Three electrons in a quartic double well, in one dimension

Three electrons (ħ = m = 1) move in the continuum on the whole line, in the potential v(x) = 0.02x⁴ − 0.08x² + 0.05x. They have the softened Coulomb repulsion w(r) = 0.5/√(r² + 0.25). E is the lowest doublet, and E′ the lowest quartet.

Bounds, including those on v, orbital energies and Onsager's cost, are rounded outwards (lower ones down, upper ones up); a tiny safety margin can shift even round values. Gaps and the percentage recovered come from the printed numbers.

Cutting the line at ±6 with Neumann conditions can only lower E, and v ≥ 22.739 outside. With one, two or three electrons out there, their repulsion dropped and the rest bounded as below, the energy is at least 0.552 + 22.739 = 23.291, 0.072 + 2 × 22.739 = 45.550 or 3 × 22.739 = 68.217. So a lower bound for |x| < 6 holds on the whole line, up to 23.291.

Inside the cuts, orbitals 1 to 5 have energies of at least 0.072, 0.420, 0.967, 1.610, 2.334. Dropping w gives E ≥ 2 × 0.072 + 0.420 = 0.564.

Onsager: w is positive definite, so the three electrons with countercharges 0.8, 0.8 and 0.8 at −2, −0.25 and 1.5 have energy ≥ 0, self-terms included. In place of their repulsion, v gains 0.8w(|x + 2|) + 0.8w(|x + 0.25|) + 0.8w(|x − 1.5|), at a cost of ½(3 + 0.8² + 0.8² + 0.8²)w(0) + 1.28w(1.75) + 0.64w(3.5) ≤ 2.903. The new levels inside the cuts give E ≥ 2 × 1.096 + 1.353 − 2.903 = 0.642, recovering 8% of w's effect (about 1.01).

A preliminary trial state gives E ≤ 1.58. Bazley's inequality w ≥ P[P(w + c)⁻¹P]⁻¹P − c holds for any projection P and shift c > 0. If P keeps the orbital products with energy under the cutoff 1.58 + 3c, all others stay at or above 1.58, and a finite matrix gives the bound. Projected singly, the pairs in the orbitals (1,1,2), even or odd under exchange, would trade means for harmonic means:
pair | number | ⟨w⟩ | 1/⟨1/(w + 0.2)⟩ − 0.2
(1,1) even | 1 | 0.475 | 0.381
(1,2) odd | 1.5 | 0.377 − 0.149 ≈ 0.228 | 0.207
(1,2) even | 0.5 | 0.377 + 0.149 ≈ 0.526 | 0.432
First order is about 0.564 + 0.475 + 1.5 × 0.228 + 0.5 × 0.526 ≈ 1.644. The cutoff 2.18 keeps ten doublets and gives 1.525. The best trial state's main configurations in the first eight orbitals have these uncertified weights.
orbitals | energy | in that matrix's lowest state | in the best trial state
(1,1,2) | 2 × 0.072 + 0.420 = 0.564 | 0.9555 | 0.9380
(1,2,3) | 0.072 + 0.420 + 0.967 = 1.459 | 0.0308 | 0.0375
(1,1,4) | 2 × 0.072 + 1.610 = 1.754 | 0.0081 | 0.0105
(1,1,3) | 2 × 0.072 + 0.967 = 1.111 | 0.0049 | 0.0057
(2,3,3) | 0.420 + 2 × 0.967 = 2.354 | left out | 0.0034
(1,2,5) | 0.072 + 0.420 + 2.334 = 2.826 | left out | 0.0010
(1,3,4) | 0.072 + 0.967 + 1.610 = 2.649 | left out | 0.0008
all others | – | 0.0007 | 0.0031

Rayleigh–Ritz with walls at ±6 gives upper bounds, and gaps are relative to w's effect, 1.01.
c | cutoff | Neumann states | lower | upper | gap | time
0.2 | 2.18 | 10 | 1.525 | 1.589 | 6.3% | 30 ms
0.7 | 3.68 | 28 | 1.561 | 1.576 | 1.5% | 30 ms
1.5 | 6.08 | 78 | 1.5693 | 1.5728 | 0.35% | 40 ms
3 | 10.58 | 251 | 1.57144 | 1.57214 | 0.069% | 70 ms
7 | 22.58 | 1259 | 1.571923 | 1.571982 | 0.0058% | 0.92 s
At the fixed cutoff 10.58, c = 0.15 gives 1.56844, c = 1.5 gives 1.57094, c = 3 gives 1.57144 and c = 3.3 gives only the omitted states' 10.58 − 3 × 3.3 = 0.68. Altogether 1.571923 ≤ E ≤ 1.571982.

The same method encloses the other state.
state | bound without w (inside the cuts) | main orbitals and weight | lower | upper | minus E
lowest quartet | 1.459 | (1,2,3), 99% | 2.1730721 | 2.1730818 | [0.6010901, 0.6011588]

Other repulsions give:
w | E | E′ − E
0.05/√(r² + 0.25) | [0.67172, 0.67174] | [0.86167, 0.86170]
0.125/√(r² + 0.25) | [0.82973, 0.82976] | [0.81250, 0.81254]
0.25/√(r² + 0.25) | [1.08568, 1.08576] | [0.73586, 0.73596]
0.75/√(r² + 0.25) | [2.02701, 2.02725] | [0.48822, 0.48851]